Three qubits on a triangle with XY exchange, and one mode with anisotropic coupling

With Pauli matrices X, Y, Z and an untruncated oscillator a, in units of a's quantum,
H = Z₁ + Z₂ + Z₃ − 0.25(X₁X₂ + Y₁Y₂ + X₁X₃ + Y₁Y₃ + X₂X₃ + Y₂Y₃) + a†a + [(0.6(X₁ − X₂ + X₃) + 0.3i(Y₁ − Y₂ + Y₃))a† + h.c.].
Bound the ground energy E from below, by sums of squares and by constraints on the ground state's moments.

Bounds are rounded outwards (lower ones down, upper ones up). Gaps and percentages come from the printed numbers, unless stated otherwise.

H is real and commutes with Z₁Z₂Z₃(−1)^(a†a) and the relabelling (3 → 1, 1 → 3). A Ritz state with up to 16 quanta gives E ≤ −4.08252, which is S ≈ 1.08 below the uncoupled level at −3.000. Dropping the square A†A with A = 0.6(X₁ − X₂ + X₃) + 0.3i(Y₁ − Y₂ + Y₃) + a leaves −1.35 + 1.36(Z₁ + Z₂ + Z₃) + 0.47(X₁X₂ + X₂X₃) − 0.07(Y₁Y₂ + Y₂Y₃) − 0.97X₁X₃ − 0.43Y₁Y₃, so E ≥ −5.6411, a gap of 1.4 S.

Any other squares A†A may be dropped too, if what remains acts on the qubits alone. Letting A combine a, a† and qubit operators of the same symmetry gives −4.2612, closing 89% of that gap. Further terms in A, the best pair first, with the runners-up in brackets:
X₁X₃a and X₁X₃a†: −4.1317, 97% closed (in their place, the pair with Z₁Z₃a would reach about −4.1828 and that with Z₂a −4.1878).
Z₂a and Z₂a†: −4.1046, 99% closed (in their place, the pair with X₁Z₂X₃a would reach about −4.1046 and that with (X₁X₂a + X₂X₃a) −4.1130).
(X₁X₂a + X₂X₃a) and (X₁X₂a† + X₂X₃a†): −4.0945, 99% closed (in their place, the pair with (i(X₁Y₂a + Y₂X₃a)) would reach about −4.0945 and that with (i(Y₁X₂Z₃a + Z₁X₂Y₃a)) −4.1044).

Pruned and rounded, such a certificate is H = R + Σ Qᵢⱼvᵢ†vⱼ, with Q positive semidefinite and given by its lower triangle:
v = (X₁ + X₃, i(Y₁ + Y₃), X₂, iY₂, X₁Z₂ + Z₂X₃, X₁Z₃ + Z₁X₃, Y₁X₂Y₃, a, a†),
Q = [0.468; −0.252, 0.188; −0.36, 0.136, 0.392; 0.337, −0.221, −0.256, 0.319; 0.051, −0.06, −0.009, 0.071, 0.03; 0.077, −0.088, −0.004, 0.094, 0.039, 0.059; −0.053, 0.061, 0.005, −0.067, −0.028, −0.04, 0.03; 0.221, 0.04, −0.36, 0.032, −0.08, −0.115, 0.08, 0.624; 0.379, −0.26, −0.24, 0.332, 0.08, 0.115, −0.08, 0, 0.376].
Expanding reproduces H's terms with oscillators, here up to adjoints and relabelling:
X₁a: 0.221 + 0.379 = 0.6
iY₁a: −0.04 − 0.26 = −0.3
X₂a: −0.36 − 0.24 = −0.6
iY₂a: −0.032 + 0.332 = 0.3
a†a: 0.624 + 0.376 = 1
X₁Z₂a: −0.08 + 0.08 = 0
X₁Z₃a: −0.115 + 0.115 = 0
Y₁X₂Y₃a: 0.08 − 0.08 = 0
What remains is R = −2.607 + 0.342(Z₁ + Z₃) + 0.284Z₂ + 0.328(X₁X₂ + X₂X₃) + 0.192(Y₁Y₂ + Y₂Y₃) − 0.198(Z₁Z₂ + Z₂Z₃) − 0.894X₁X₃ − 0.754Y₁Y₃ − 0.352Z₁Z₃ + 0.088(X₁X₂Z₃ + Z₁X₂X₃) − 0.204X₁Z₂X₃ − 0.056(Y₁Y₂Z₃ + Z₁Y₂Y₃) − 0.134Y₁Z₂Y₃, whose lowest eigenvalue gives E ≥ −4.33. This short version closes 84% of the first gap.

Allowing every A that is linear in the oscillator is the same as minimizing ⟨H⟩ over moments of degree 2 with all ⟨A†A⟩ ≥ 0, and gives −4.0907. An eigenstate also has ⟨[H, O]⟩ = 0, which that optimum violates. Of the most violated cases, these four gain most, with shares from unrounded bounds:
[H, X₁Y₂Y₃a] = −0.3i(X₁Y₂ − X₁Y₃) − 0.6Y₂Y₃ + 0.6i(X₁Y₂Z₃ − X₁Z₂Y₃) + 0.3Z₁Y₂Y₃ + 0.5i(Z₁Y₂a + Z₁Y₃a − Y₂Z₃a − Z₂Y₃a) − 2i(X₁X₂Y₃a + X₁Y₂X₃a − Y₁Y₂Y₃a) − X₁Y₂Y₃a + 1.2i(X₁Y₂Z₃a² + X₁Y₂Z₃a†a − X₁Z₂Y₃a² − X₁Z₂Y₃a†a) − 0.6(Z₁Y₂Y₃a² − Z₁Y₂Y₃a†a) has the mean −0.044. Imposed alone, it closes 6.2% of what is left.
[H, Z₁X₂a] = 0.6Z₁ − 0.3(X₁X₂ + Z₁Z₂) − 0.6iY₁X₂ − 0.6Z₁X₂X₃ − 0.3iZ₁X₂Y₃ + 0.5iY₁a − Z₁X₂a + 2iZ₁Y₂a − 0.5i(X₁X₂Y₃a − Y₁X₂X₃a − Z₁Z₂Y₃a) + 0.6(X₁X₂a² − X₁X₂a†a + Z₁Z₂a² − Z₁Z₂a†a) − 1.2i(Y₁X₂a² + Y₁X₂a†a) has the mean −0.029. Imposed alone, it closes 5.9% of what is left.
[H, X₁X₂X₃a] = −0.6(X₁X₂ − X₁X₃ + X₂X₃) + 0.3(X₁X₂Z₃ − X₁Z₂X₃ + Z₁X₂X₃) − X₁X₂X₃a + 2i(X₁X₂Y₃a + X₁Y₂X₃a + Y₁X₂X₃a) − 0.6(X₁X₂Z₃a² − X₁X₂Z₃a†a − X₁Z₂X₃a² + X₁Z₂X₃a†a + Z₁X₂X₃a² − Z₁X₂X₃a†a) has the mean 0.029. Imposed alone, it closes 2.9% of what is left.
[H, Y₁X₂Y₃a] = −0.3i(Y₁X₂ + X₂Y₃) + 0.6Y₁Y₃ + 0.6i(Y₁X₂Z₃ + Z₁X₂Y₃) − 0.3Y₁Z₂Y₃ + 0.5i(Y₁Z₂a − Y₁Z₃a − Z₁Y₃a + Z₂Y₃a) − 2i(X₁X₂Y₃a + Y₁X₂X₃a − Y₁Y₂Y₃a) − Y₁X₂Y₃a + 1.2i(Y₁X₂Z₃a² + Y₁X₂Z₃a†a + Z₁X₂Y₃a² + Z₁X₂Y₃a†a) + 0.6(Y₁Z₂Y₃a² − Y₁Z₂Y₃a†a) has the mean −0.038. Imposed alone, it closes 2.5% of what is left.
A ground state has ⟨O†[H, O]⟩ ≥ 0 as well, since O cannot lower its energy. One case limits the fourth moment:
O = a²: ⟨1.2(X₁a†²a − X₂a†²a + X₃a†²a) + 0.6i(Y₁a†²a − Y₂a†²a + Y₃a†²a) + 2a†²a²⟩ ≤ 0.

In the table O runs over the products whose commutator fits the degree, and ⟨Oᵢ†[H, Oⱼ]⟩ is a positive matrix. A row keeps the bound from a subset of its constraints if that came out higher.
constraints | moments | lower bound | gap/S | time
degree 2: squares | 67 | −4.0907 | 0.0076 | 20 ms
and [H, O] | 67 | −4.0837 | 0.0011 | 20 ms
and O†[H, O] | 67 | −4.0837 | 0.0011 | 0.1 s
degree 4: squares alone | 161 | −4.0907 | 0.0076 | 0.1 s
and O†[H, O] for O = a² | 161 | −4.0878 | 0.0049 | 0.1 s
and [H, O] | 161 | −4.08288 | 3.3e-4 | 0.1 s
and O†[H, O] | 161 | −4.08288* | 3.3e-4 | 4 s
*Proved, but the solver was too inaccurate to tell whether these constraints give more.
Squares of degree 4 alone gain nothing, as their quartic terms cannot cancel. The solver's residuals are bounded with the ground state's ‖aᵏψ‖ ≤ 2.7ᵏ, which follows from taking those powers for O. Maximizing ⟨H⟩ under the last row's constraints gives E ≤ −4.054 with no trial state.

With ⟨H⟩ held below the Ritz bound, the sixth row encloses these moments of the equal mixture of ground states:
moment | first row's optimum (uncertified) | proved
⟨Z₁⟩ | −0.591 | [−0.608, −0.598]
⟨Z₂⟩ | −0.688 | [−0.703, −0.695]
⟨X₁X₂⟩ | −0.525 | [−0.51, −0.49]
⟨Y₁Y₂⟩ | −0.002 | [−0.007, −0.004]
⟨X₁X₃⟩ | 0.564 | [0.53, 0.56]
⟨Y₁Y₃⟩ | 0.081 | [0.0831, 0.0840]
⟨X₁a⟩ | −1.026 | [−1.00, −0.96]
⟨iY₁a⟩ | 0.160 | [0.155, 0.160]
⟨X₂a⟩ | 0.933 | [0.87, 0.91]